The transverse-field Ising model on an 8-site fragment of the simple cubic lattice, at Γ = 0.5

With Pauli matrices on 8 sites, H = C − Γ Σ Xᵢ and C = Σ J ZᵢZⱼ over 9 bonds:
J = 2 on 5–6
J = 1 on 1–4, 2–4, 3–4, 3–5, 4–6, 7–8
J = −1 on 3–7, 4–8
Bound the lowest energy E₀.

Bounds are rounded outwards (lower ones down, upper ones up), and the values g(b) are rounded down before they are summed. Errors come from the printed bounds.

C is least, −10, in 2 configurations, such as {1,2,3,6,7} down. So −10 − 8×0.5 = −14 ≤ E₀ ≤ −10. Give each site half of its bonds' energy, of size at most ½Σ|J|. Xᵢ anticommutes with that, so E₀ ≥ −2×√(0.5² + 0.5²) − 2×√(0.5² + 1²) − 3×√(0.5² + 1.5²) − √(0.5² + 2.5²) ≥ −10.944.

No off-diagonal element is positive, so E₀ ≥ min Hψ/ψ over configurations, for any ψ > 0 (Barta). Take ψ = r^(C/2) with r = 0.58. If flipping site i raises C by 2bᵢ, then Hψ/ψ = Σ g(bᵢ) with g(b) = −b/2 − 0.5×0.58ᵇ, which is at least −2.533 at b = 5, −1.598 at 3, −1.169 at 2, −0.79 at 1, −0.5 at 0, −0.363 at −1, −0.487 at −2, −1.063 at −3, −5.118 at −5. The worst configuration at each value of C:
C | configurations | down spins of the worst | Hψ/ψ
−10 | 2 | {1,2,3,6,7} | g(5) + 3g(3) + 2g(2) + 2g(1) ≥ −11.245
−8 | 4 | {1,3,6,7} | 4g(3) + 2g(2) + g(1) + g(−1) ≥ −9.883
−6 | 10 | {1,2,3,6} | g(5) + 2g(3) + 3g(1) + g(0) + g(−2) ≥ −9.086
−4 | 32 | {1,2,3,5,6,7} | g(5) + 2g(2) + 3g(1) + g(−1) + g(−3) ≥ −8.667
−2 | 52 | {1,3,7} | g(3) + 2g(2) + 2g(1) + 2g(−1) + g(−3) ≥ −7.305
0 | 56 | {1,2,3,4,6,7} | g(3) + g(2) + 2g(1) + g(0) + 2g(−1) + g(−5) ≥ −10.691
2 | 52 | {1,2,7} | g(2) + 3g(1) + g(0) + 3g(−3) ≥ −7.228
4 | 32 | {1,2,3,4,6} | g(3) + g(1) + 3g(−1) + 2g(−2) + g(−5) ≥ −9.569
6 | 10 | {1…7} | g(2) + g(0) + 3g(−1) + 2g(−3) + g(−5) ≥ −10.002
8 | 4 | {1,3,4,5,6} | g(1) + g(−1) + 2g(−2) + 4g(−3) ≥ −6.379
10 | 2 | {1…6} | 2g(−1) + 2g(−2) + 3g(−3) + g(−5) ≥ −10.007
So Barta's bound is E₀ ≥ −11.245.

The eigenvector certifies −10.51455 ≤ E₀ ≤ −10.51454. It has mean X ≈ 0.25, and weight ≈ 0.85 on the 2 minima of C. Optimized Barta and Rayleigh bounds, with sizes counted after symmetry, and errors from that upper end relative to the 0.51454 that it gains below −10:
  log ψ ∝ C (1 parameter): −11.213 (136%) and −10.358 (30%)
  a weight per bond (8 parameters): −10.957 (86%) and −10.445 (14%)
  + ZᵢZⱼ at distance 2 (18 parameters): −10.562 (9.2%) and −10.487 (5.4%)
  + all ZᵢZⱼ (22 parameters): −10.547 (6.3%) and −10.494 (4.0%)
  + any function of each bᵢ (26 parameters, 0.1 s): −10.5219 (1.4%) and −10.5100 (0.88%)
Minimizing ⟨H⟩ subject only to ⟨O†O⟩ ≥ 0 needs no enumeration. It gives −10.594 (15%; 73 moments) with O spanned by 1 and single Paulis, −10.594 (15%; 127 moments) with bond ZZ too and −10.5166 (0.40%; 540 moments, 0.2 s) with all bond strings.

The two simple lower bounds at other fields, each retuned:
Γ | anticommutation ≥ | r | Barta ≥ | E₀ ≤
0.25 | −10.26 | 0.49 | −10.47 | −10.13
1 | −13.17 | 0.683 | −13.41 | −11.99
3 | −26.38 | 0.853 | −26.43 | −25.05
10 | −80.77 | 0.9515 | −80.78 | −80.30